Keeping one direction of a positive remainder for a cosine potential between two walls

(a) A particle on 0 < θ < π, with ψ = 0 at both ends, has H = −d²/dθ² + V with V = 4 cos θ − 2 cos 3θ (ħ²/2m = 1). E₀ is its lowest energy. Compare V with a solvable potential, then improve that bound by the Cauchy–Schwarz inequality.
(b) As in (a), with V = 6 cos θ − 2 cos 3θ.

Bounds are rounded outwards (lower ones down, upper ones up). Percentages come from the rounded numbers as printed.

(a) Writing ψ = f(θ) sin θ turns H into −∇² + V on f, where ∇²f = f″ + 2f′ cot θ, with weight sin²θ, and V gains the constant 1. With c = cos θ ∈ [−1, 1] and the constant 1 included, V = −8c³ + 10c + 1.

Without V, H₀ has the levels n(n + 2), with φ = 1 at energy e₀ = 0 and a gap Δ = 3 above it. The remainder P = V + 27/8 is nonnegative,
  V + 27/8 = −8c³ + 10c + 35/8 = (c + 5/8)²(35/4 − 8c) + (5/4)(c + 7/8)² ≥ 0
and dropping it gives E₀ ≥ −27/8.

Keep instead P ≥ |Pφ⟩⟨Pφ|/⟨P⟩ and H₀ ≥ e₀ + Δ(1 − |φ⟩⟨φ|). Their sum exceeds e₀ by at least the lower eigenvalue δ of a 2 × 2 matrix on the span of φ and Pφ, with trace Δ + ⟨P²⟩/⟨P⟩ and determinant Δ⟨P⟩. Averaging over the normalized measure, ⟨cⁿ⁺²⟩/⟨cⁿ⟩ = (n + 1)/(n + 4) and odd moments vanish, so ⟨c²⟩ = 1/4, ⟨c⁴⟩ = 1/8 and ⟨c⁶⟩ = 5/64. Then
  ⟨P⟩ = ⟨−8c³ + 10c + 35/8⟩ = 35/8
  ⟨P²⟩ = ⟨64c⁶ − 160c⁴ − 70c³ + 100c² + 175c/2 + 1225/64⟩ = 5 − 20 + 25 + 1225/64 = 1865/64
  trace = 3 + (1865/64)/(35/8) = 541/56 and determinant = 105/8
so E₀ ≥ −27/8 + δ = −27/8 + 541/112 − √((541/112)² − 105/8) > −1.74. From above, φ itself gives E₀ ≤ −27/8 + 35/8 = 1.

Take f = 1 − 2c + c², so that f′ = (2 − 2c) sin θ. With the same moments,
  norm = ⟨c⁴ − 4c³ + 6c² − 4c + 1⟩ = 1/8 + 3/2 + 1 = 21/8
  kinetic = ⟨−4c⁴ + 8c³ − 8c + 4⟩ = −1/2 + 4 = 7/2
  potential = ⟨−8c⁷ + 32c⁶ − 38c⁵ − 7c⁴ + 48c³ − 34c² + 6c + 1⟩ = 5/2 − 7/8 − 17/2 + 1 = −47/8
and E₀ ≤ (7/2 − 47/8)/(21/8) = −19/21 < −0.90.

So −1.74 ≤ E₀ ≤ −0.90, a gap of 25% of the zero-point energy (3.30). Numerically (uncertified) E₀ ≈ −1.008. On the same scale the lower bounds −3.38 and −1.74 miss it by 72% and 22%, and the upper bounds 1.00 and −0.90 by 61% and 3.3%. The projection recovers 69% of what dropping P lost. Temple's inequality can't use this φ and this gap, because ⟨P⟩ ≥ Δ.

(b) With c = cos θ ∈ [−1, 1] and the constant 1 included, V = −8c³ + 12c + 1.

Without V, H₀ has the levels n(n + 2), with φ = 1 at energy e₀ = 0 and a gap Δ = 3 above it. The remainder P = V + 24/5 is nonnegative,
  V + 24/5 = −8c³ + 12c + 29/5 = (c + 7/10)²(56/5 − 8c) + (6c/25 + 39/125) ≥ 0
and dropping it gives E₀ ≥ −24/5.

Averaging over the normalized measure, ⟨cⁿ⁺²⟩/⟨cⁿ⟩ = (n + 1)/(n + 4) and odd moments vanish, so ⟨c²⟩ = 1/4, ⟨c⁴⟩ = 1/8 and ⟨c⁶⟩ = 5/64. Then
  ⟨P⟩ = ⟨−8c³ + 12c + 29/5⟩ = 29/5
  ⟨P²⟩ = ⟨64c⁶ − 192c⁴ − 464c³/5 + 144c² + 696c/5 + 841/25⟩ = 5 − 24 + 36 + 841/25 = 1266/25
  trace = 3 + (1266/25)/(29/5) = 1701/145 and determinant = 87/5
so E₀ ≥ −24/5 + δ = −24/5 + 1701/290 − √((1701/290)² − 87/5) > −3.059. From above, φ itself gives E₀ ≤ −24/5 + 29/5 = 1.

Take f = 1 − 2c + c², so that f′ = (2 − 2c) sin θ. With the same moments,
  norm = ⟨c⁴ − 4c³ + 6c² − 4c + 1⟩ = 1/8 + 3/2 + 1 = 21/8
  kinetic = ⟨−4c⁴ + 8c³ − 8c + 4⟩ = −1/2 + 4 = 7/2
  potential = ⟨−8c⁷ + 32c⁶ − 36c⁵ − 15c⁴ + 60c³ − 42c² + 8c + 1⟩ = 5/2 − 15/8 − 21/2 + 1 = −71/8
and E₀ ≤ (7/2 − 71/8)/(21/8) = −43/21 < −2.047.

So −3.059 ≤ E₀ ≤ −2.047, a gap of 28% of the zero-point energy (3.58). Numerically (uncertified) E₀ ≈ −2.0762. On the same scale the lower bounds −4.800 and −3.059 miss it by 76% and 27%, and the upper bounds 1.000 and −2.047 by 86% and 0.82%. The projection recovers 64% of what dropping P lost. Temple's inequality can't use this φ and this gap, because ⟨P⟩ ≥ Δ.